A particle in a heptomino

A B ·
C · D
E F G

A to G are unit squares. Bound the lowest eigenvalue λ of the continuum −∇² in the lettered region, with ψ = 0 on its walls. How is the kinetic energy shared between the directions?

Bounds, including the ranges in percent, are rounded outwards (lower ones down, upper ones up). Gaps and those ranges come from the printed bounds.

Enlarging the region lowers λ, so the enclosing 3×3 box gives λ ≥ π²(1/9 + 1/9) ≥ 2.193. Rounding it into a disc of the same area 7 also lowers it (Faber–Krahn), so λ ≥ 2.4048²π/7 ≥ 2.595. Along a wall-to-wall chord of length ℓ, the kinetic energy is at least π²/ℓ² per unit probability. Summed over the axis-parallel chords through a point, 1/ℓ² is 1/9 + 1/9 = 2/9 in E; 1/9 + 1/4 = 13/36 in A and G; 1/9 + 1 = 10/9 in C and F; 1/4 + 1 = 5/4 in B and D. So λ ≥ 2π²/9 ≥ 2.193.

The inscribed 1×3 rectangle ACE gives λ ≤ 10π²/9 ≤ 10.97. A better trial state mixes the normalized ground states of four rectangles, each extended by zero: u₁ on ACE (1×3, level 10.97), u₂ on EFG (3×1, level 10.97), u₃ on AB (2×1, level 12.34) and u₄ on DG (1×2, level 12.34). Where they overlap, (∫uᵢuⱼ, ∫∇uᵢ·∇uⱼ) is (0.128, 0.282) for u₁u₂; (0.214, 0.767) for u₁u₃ and u₂u₄. These are rounded to the safe side, and ψ = 5u₁ + 5u₂ + 2u₃ + 2u₄ has ∫ψ² ≥ 72.96 and ∫|∇ψ|² ≤ 692, so λ ≤ 9.485.

Hersch's method gives each shared edge its own number p, and adds p∫ψ² over that edge to the energy on one side and −p∫ψ² on the other, which changes nothing in total. Each square then separates into intervals with these Robin coefficients at their ends (∞ at walls), and λ is at least the lowest square's level. The table gives each interval's two coefficients and its ground state, with rounded constants and coordinates measured within the square, and adds up the exact levels, each rounded down.

square | x ends: ground state | y ends: ground state | level ≥
A | (∞, 1.5): sin(2.17x) | (0.5, ∞): sin(1.84(1−y)) | 4.72 + 3.37 = 8.09
B | (−1.5, ∞): sinh(1.29(1−x)) | (∞, ∞): sin(πy) | −1.66 + 9.86 = 8.20
C | (∞, ∞): sin(πx) | (−1, −0.5): cosh(1.35(1−y) − 0.39) | 9.86 − 1.82 = 8.04
D | (∞, ∞): sin(πx) | (−1.5, ∞): sinh(1.29(1−y)) | 9.86 − 1.66 = 8.20
E | (∞, 1): sin(2.03x) | (∞, 1): sin(2.03y) | 4.11 + 4.11 = 8.22
F | (−1, −0.5): cosh(1.35(1−x) − 0.39) | (∞, ∞): sin(πy) | −1.82 + 9.86 = 8.04
G | (0.5, ∞): sin(1.84(1−x)) | (∞, 1.5): sin(2.17y) | 3.37 + 4.72 = 8.09

Hence λ ≥ 8.04, set by C and F. Subdividing tightens this. Each row below uses the optimal p on its grid for the lower bound, and Rayleigh–Ritz with piecewise biquadratic functions for the upper one. Graded parts grow as 1:3:5:… from both ends.

parts per side | numbers p | functions | lower | upper | gap/upper | time
1 | 6 | 13 | 8.12 | 9.11 | 11% | 6 ms
2 equal | 40 | 81 | 8.34 | 8.95 | 6.8% | 10 ms
4 equal | 192 | 385 | 8.59 | 8.88 | 3.3% | 20 ms
8 equal | 832 | 1665 | 8.73 | 8.86 | 1.5% | 70 ms
8 graded | 832 | 1665 | 8.785 | 8.845 | 0.68% | 80 ms
16 graded | 3456 | 6913 | 8.825 | 8.843 | 0.20% | 0.3 s

The certificate's 8.04 closes 87% of the gap between Faber–Krahn's 2.595 and the upper bound 8.843.

Let T be the ground state's kinetic energy along the x axis. Multiplying that term by t is the same as dividing lengths along the axis by √t, and the new level is at most 8.843 + (t − 1)T.

t | lower | upper | hence
0.25 | 3.4029 | 3.4080 | T ≤ 7.26
0.64 | 6.603 | 6.622 | T ≤ 6.23
0.81 | 7.783 | 7.807 | T ≤ 5.58
1.21 | 9.542 | 9.572 | T ≥ 3.32
1.44 | 10.081 | 10.110 | T ≥ 2.81
4 | 13.611 | 13.632 | T ≥ 1.58

With 8.825 ≤ λ ≤ 8.843, T is 37% to 64% of λ along x (the best trial state has 50.0%).